Random isotopes in a harmonic bcc lattice: the zero-point energy

Atoms of mass 1 (A) and 2 (B) on an infinite bcc lattice with A atoms at the corners of cubes and B atoms at their centres move in three dimensions. A spring along the unit vector d costs ½K(d·(x_i − x_j))², with K = 4 to first neighbours (4 springs per atom) and K = 1 to second neighbours (3 springs per atom). Independently, with probability 1/3, each A atom has its mass multiplied by 1/9.
Bound the quantum ground-state energy per atom, e, with ħ = 1.

Bounds and ranges, including those in percent, are rounded outwards (lower ends down, upper ends up). Gaps and other percentages come from the printed bounds.

Let ξ = 1 or 9 be the factor on an A atom's inverse mass, so that ξ_k = ⟨ξᵏ⟩ = 11/3, 83/3, 731/3, 6563/3. With D the force-constant matrix in mass-weighted coordinates, e = ½ tr √D per atom. This is 4.37339 to 4.37452 if every ξ = 1, and 9.63713 to 9.64175 if every ξ = 9. It is jointly concave in the ξ's and, as a trace norm, jointly convex in their square roots. By Jensen's inequality, the uniform crystal with ξ = 11/3 gives e ≤ 6.7714, and that with ξ = 25/9 = ⟨√ξ⟩² gives e ≥ 6.1158. With Φ the force constants, D has the spectrum of D′ = √Φ M⁻¹ √Φ, which is linear in the ξ's. Raising one ξ lowers D′^(−1/2), and with it the slope of e in any other, so e is also concave in the probability. Two pure domains thus give e ≥ 2/3 × 4.37339 + 1/3 × 9.63713 ≥ 6.1279.

At most μ₀ = 3 modes per atom can have ω > 0. The moments μ_k = tr Dᵏ per atom are sums over closed walks on the atoms. Staying has the matrix weight Σ K ddᵀ/m, and stepping along a spring −K ddᵀ/m. Using one A atom j times brings a factor ξ_j:
μ₁ = 19/2 + 19ξ₁ = 475/6
μ₂ = 731/12 + 64ξ₁ + (722/3)ξ₂ + 3ξ₁² = 251797/36
μ₃ = 14231/36 + 624ξ₁ + 1216ξ₂ + 32ξ₁² + (27436/9)ξ₃ + 114ξ₁ξ₂ = 85441517/108
μ₄ = 1120787/432 + (49216/9)ξ₁ + 11904ξ₂ + (34688/27)ξ₁² + (184832/9)ξ₃ + (12032/9)ξ₁ξ₂ + (1042568/27)ξ₄ + (5776/3)ξ₁ξ₃ + (2897/3)ξ₂² + 6ξ₁²ξ₂ ≈ 9.244436×10⁷

Now 2e sums ω over the modes, and μ_k sums ω²ᵏ. By Hölder's inequality, e ≤ ½√(μ₀μ₁) ≤ 7.7056 and e ≥ ½√(μ₁³/μ₂) ≥ 4.2112. Polynomials that are nonnegative for ω ≥ 0 and have no odd power beyond ω, summed over the modes, do better:
(ω − 3)²(ω − 11)²(ω² + 28ω + 229) = ω⁶ − 293ω⁴ + 35215ω² − 181104ω + 249381 ≥ 0, so 362208e ≤ 249381μ₀ + 35215μ₁ − 293μ₂ + μ₃, or e ≤ 6.2886.
ω(ω − 4)²(ω − 11)²(269ω³ + 8070ω² + 82261ω + 297000) = 269ω⁸ − 75642ω⁶ + 6706077ω⁴ − 232782704ω² + 574992000ω ≥ 0, so 1149984000e ≥ 232782704μ₁ − 6706077μ₂ + 75642μ₃ − 269μ₄, or e ≥ 5.6510.

Such polynomials with n double roots need the moments up to μ_2n, and the best roots are Gauss nodes. The moments are exact, from an expansion in the fluctuations of ξ with the listed number of terms.
n | μ_2n/μ_(2n−1) | terms | e ≥ | e ≤ | gap/upper bound | seconds from n − 1 to n
2 | 117 | 6199 | 5.701 | 6.282 | 9.2% | 0.02
3 | 118 | 53941 | 5.856 | 6.215 | 5.8% | 0.2
4 | 119 | 407903 | 6.019 | 6.146 | 2.1% | 1
5 | 120 | 2966407 | 6.0914 | 6.1423 | 0.83% | 9
The moments haven't caught up with the lower bound from uniform crystals, and 6.1279 ≤ e ≤ 6.1423.

The random mixture lies at most 0.24% above two pure domains. At other probabilities, with n = 4 or the domains for the lower bound:
probability | μ₁ | μ₂ | e ≥ | e ≤ | excess over domains
0.1 | 43.7 | 2351.8 | 4.8997 (domains) | 4.9167 | at most 0.35%
0.25 | 66.5 | 64007/12 | 5.6893 (domains) | 5.7066 | at most 0.31%
0.5 | 104.5 | 10323.25 | 7.0052 (domains) | 7.0244 | at most 0.28%
0.75 | 142.5 | 184039/12 | 8.3211 (domains) | 8.3433 | at most 0.27%
0.9 | 165.3 | 18356 | 9.1107 (domains) | 9.1335 | at most 0.25%